Quantum bond vibrations in an acyclic C₁₄H₁₆ skeleton

In a Su–Schrieffer–Heeger model without Coulomb terms, 14 π electrons in all, each of spin ½, move on 14 carbon atoms, bonded along 1–2–3–4–5–6–7–8–9, 3–13–14, 6–11–12, 7–10. The one-electron matrix h has −t on each of the 13 bonds, and each t is the coordinate of its own untruncated oscillator, with the potential (t − 1)²/κ and the quantum ω. In units of an unstrained bond's hopping, κ = 0.5 and ω = 0.05. Enclose the ground energy E, counted from the free oscillators' zero-point energy.

Bounds are rounded outwards (lower ones down, upper ones up), and both terms of a bond's energy are rounded so as to lower it. The tables' gaps come from the printed numbers.

At t = 1, det(x + h) = (x − 1)²(x + 1)²(x¹⁰ − 11x⁸ + 40x⁶ − 53x⁴ + 19x² − 1). The occupied Hückel levels are −2.185, −1.943, −1.390, −1.000, −1.000, −0.674, −0.252, which before rounding give −16.887. A Lewis structure that doubles 1–2, 3–4, 5–6, 7–10, 8–9, 11–12, 13–14, at t = 1.5, gives E ≤ −7·2.5 = −17.5.

At any geometry the electrons' energy is at least −tr|X|, with X = h − μ, and tr|X| ≤ tr(A + XA⁻¹X)/2 for every matrix A > 0. That is quadratic in the t's, so H lies above a set of softened harmonic oscillators. For μ = 0 and a diagonal A, each atom adds −A/2. A bond gains −ct², with c the mean of 1/A on its two atoms, and its ground energy is −c/(1 − κc) + (ω/2)(√(1 − κc) − 1).
A = 1.9, as in McClelland's bound, gives E ≥ −14·0.95 − 13(0.7143 + 0.0036) = −22.6327. Better, take A = 1.4 on the five atoms with one bond, 1.9 on the six atoms with two bonds and 2.3 on the three atoms with three bonds:
four bonds of type 1–2: c = 165/266, 1 − κc = 367/532, energy −0.8992 − 0.0043
one bond of type 1–3: c = 185/322, 1 − κc = 459/644, energy −0.8062 − 0.0039
one bond of type 2–2: c = 10/19, 1 − κc = 14/19, energy −0.7143 − 0.0036
six bonds of type 2–3: c = 210/437, 1 − κc = 332/437, energy −0.6326 − 0.0033
one bond of type 3–3: c = 10/23, 1 − κc = 18/23, energy −0.5556 − 0.0029
So E ≥ −(5·1.4 + 6·1.9 + 3·2.3)/2 − 4·0.9035 − 1·0.8101 − 1·0.7179 − 6·0.6359 − 1·0.5585 = −22.1659.

From above, relaxing the bonds to t = 1 + κp, with p the bond order, moves the levels to −2.80, −2.50, −1.89, −1.46, −1.39, −1.04, −0.43, at an elastic cost of 3.083. From the unrounded levels, that determinant gives E ≤ −19.921, and mixing in states with one phonon and one electron–hole pair gives E ≤ −19.935 (30 ms). The unrounded levels' HOMO–LUMO gap goes from 0.503 to 0.870. The tables give upper minus lower bound relative to the upper bound's gain over Hückel, here 3.048. The choice A = |X|, with μ at the Fermi level, makes the inequality exact at one geometry. At the relaxed one its diagonal is 1.32, 1.80, 1.94, 1.66, 1.67, 1.92, 2.07, 1.78, 1.37, 1.22, 1.80, 1.32, 1.80, 1.32. The first two rows are worked above, and each later bound is a separate certificate with a full matrix A.
A | E ≥ | gap
a number | −22.6327 | 89%
by number of bonds | −22.1659 | 73%
|X| with every t ≈ 1.32 | −20.342 | 13%
|X| at the relaxed geometry | −19.998 | 2.1%
optimized (20 ms) | −19.998 | 2.1%

At the relaxed geometry the comparison potential touches the true one and is convex, so for classical nuclei that geometry is the global minimum (to 10⁻⁶ in energy). The optimized A leaves frequencies of 0.63, 0.68, 0.68, 0.69, 0.70, 0.75, 0.77, 0.82, 0.83, 0.85, 0.86, 0.87, 0.88 times ω. Against the determinant it loses 0.077, 0.86% of that in the potential's minimum and 99.14% in zero-point energy, while the phonon admixture gains 0.014. Uncertified:
bonds | Hückel p | relaxed t | mean t in the lower bound
1–2, 13–14 | 0.88 | 1.46 | 1.45
2–3, 3–13 | 0.45 | 1.20 | 1.20
3–4 | 0.66 | 1.37 | 1.36
4–5 | 0.59 | 1.26 | 1.27
5–6 | 0.67 | 1.37 | 1.36
6–7 | 0.41 | 1.19 | 1.19
6–11 | 0.46 | 1.20 | 1.20
7–8 | 0.41 | 1.18 | 1.18
7–10 | 0.80 | 1.43 | 1.42
8–9 | 0.91 | 1.47 | 1.47
11–12 | 0.88 | 1.45 | 1.45

one change | range of relaxed t | E ≥, relaxed A | E ≥, optimized A | E ≤ | gap
ω = 0.03 | as above | −19.968 | −19.968 | −19.930 | 1.2%
ω = 0.3 | as above | −20.381 | −20.359 | −19.997 | 12%
ω = 0.5 | as above | −20.686 | −20.632 | −20.038 | 19%
ω = 1 | as above | −21.450 | −21.271 | −20.122 | 36%
κ = 0.1 | 1.04 to 1.09 | −17.505 | −17.505 | −17.489 | 2.7%
κ = 0.2 | 1.08 to 1.18 | −18.125 | −18.125 | −18.095 | 2.5%
κ = 0.3 | 1.11 to 1.28 | −18.747 | −18.747 | −18.705 | 2.3%
κ = 1.2 | 1.35 to 2.15 | −24.461 | −24.460 | −24.348 | 1.5%
κ = 1.5 | 1.40 to 2.44 | −26.412 | −26.411 | −26.286 | 1.3%